Gap at charge neutrality of a Dirac cone in a rectangular superlattice with plane group pg

In the infinite plane, H = σ·p + U + mσz with p = −i∇ and

U = 0.2 C₂ + 0.1 C₃
m = 0.3 − 0.2 C₁
C₁ = cos x
C₂ = sin x sin y
C₃ = sin 2y

The coordinates are the phases of the reciprocal basis vectors b₁ and b₂, the second anticlockwise of the first, and energies are in units of ħ|b₁| times the cone's velocity. Reciprocal vectors G = (h, j) have integer entries, and |G|² = h² + 0.5j². Number the bands in order as …, −1, 1, …, continuing from the bare cones. Bound Δ = min E₁(k) − max E₋₁(k). Γ is the point k = 0.

Bounds, including those on ‖W‖ and |k| below, are rounded outwards (lower ones down, upper ones up). Percentages and bounds on Δ come from the printed numbers.

Subdivision bounds the two entries of W = U + mσz: −0.06 ≤ 0.3 − 0.2 C₁ + 0.2 C₂ + 0.1 C₃ ≤ 0.66 and −0.66 ≤ −0.3 + 0.2 C₁ + 0.2 C₂ + 0.1 C₃ ≤ 0.06. So ‖W‖ ≤ 0.66.

H has no lowest level, so a truncated matrix A gives no bound by itself. In the window |E| < 0.69, and for |k| ≤ 0.613, an omitted wave keeps a margin d = |G| − 0.613 − 0.66 − 0.69. If every d is positive, the omitted block of H − E has an inverse between ±1/d, even while W is being switched on. So by the Schur complement, with N states kept, bands −1 and 1 lie between levels N/2 and N/2 + 1 of A − R and the same levels of A + R, where R = Σ W|p⟩⟨p|W/d over the omitted states. A bound counts only if it falls inside the window. Where a coarse search puts the edges:

states | least d | E₋₁ at (0, 0), in A | certified | E₁ at (0, 0), in A | certified
22 | (√3 − 0.613) − 1.35 ≈ −0.23 | −0.2831 | no bound | 0.2831 | no bound
46 | (√5.5 − 0.613) − 1.35 ≈ 0.38 | −0.28316 | [−0.28337, −0.28295] | 0.28316 | [0.28295, 0.28337]

The lattice's symmetries, with the spin turned to match and time reversed for each reflection, leave 1/2 of the zone, a quadrilateral with corners X = (1/2, 0), X′ = (−1/2, 0), S = (1/2, 1/2) and S′ = (−1/2, 1/2).

k | bare cones | E₋₁ | E₁
(0, 0) | 0, 0 | [−0.284, −0.282] | [0.282, 0.284]
(0, 1/2) | −0.35, 0.35 | [−0.451, −0.449] | [0.449, 0.451]
X | −0.50, 0.50 | [−0.479, −0.478] | [0.478, 0.479]
S | −0.61, 0.61 | [−0.592, −0.587] | [0.587, 0.592]

A is affine in k. On a triangle, the top Ritz value of A + R in the centre's states up to band −1 is convex, and so greatest at a corner. Six triangles give E₋₁ ≤ −0.252:

corners | top Ritz value there
(−1/4, 1/8), X′, S′ | −0.362, −0.454, −0.556
(0, 1/4), (−1/4, 1/8), S′ | −0.272, −0.361, −0.546
(0, 1/4), S, S′ | −0.322, −0.421, −0.420
(1/4, 1/8), S, (0, 1/4) | −0.361, −0.546, −0.272
X, X′, (0, 1/4) | −0.252, −0.252, −0.312
X, S, (1/4, 1/8) | −0.454, −0.556, −0.362

For E₁, add to A − R a large multiple of the projector on the centre's states up to band −1. By its rank, the least eigenvalue is still at most the level that bounds E₁. That is concave, and so least at a corner. Six triangles give E₁ ≥ 0.248:

corners | least eigenvalue there
(−1/4, 1/8), X′, S′ | 0.362, 0.454, 0.555
(0, 1/4), (−1/4, 1/8), S′ | 0.272, 0.360, 0.545
(0, 1/4), S, S′ | 0.322, 0.417, 0.416
(1/4, 1/8), S, (0, 1/4) | 0.360, 0.545, 0.272
X, X′, (0, 1/4) | 0.248, 0.248, 0.312
X, S, (1/4, 1/8) | 0.454, 0.555, 0.362

Conversely, E₋₁ ≥ −0.28337 at Γ and E₁ ≤ 0.28337 there too, so Δ ≤ 0.56674. The slack is the distance to that, as a share of its size. Now bisect the worst cell repeatedly, each half keeping its parent's bound if that is better.

triangles | max E₋₁ ≤ | min E₁ ≥ | Δ ≥ | slack | time
6 + 6 | −0.252 | 0.248 | 0.500 | 12% | 60 ms
24 + 24 | −0.272 | 0.272 | 0.544 | 4.0% | 0.3 s
100 + 100 | −0.28295 | 0.28295 | 0.56590 | 0.15% | 1.1 s

So 0.56590 ≤ Δ ≤ 0.56674. Discarding the cells whose bounds rule them out puts the maximum within 0.034 of Γ and the minimum within 0.034 of Γ, up to symmetry.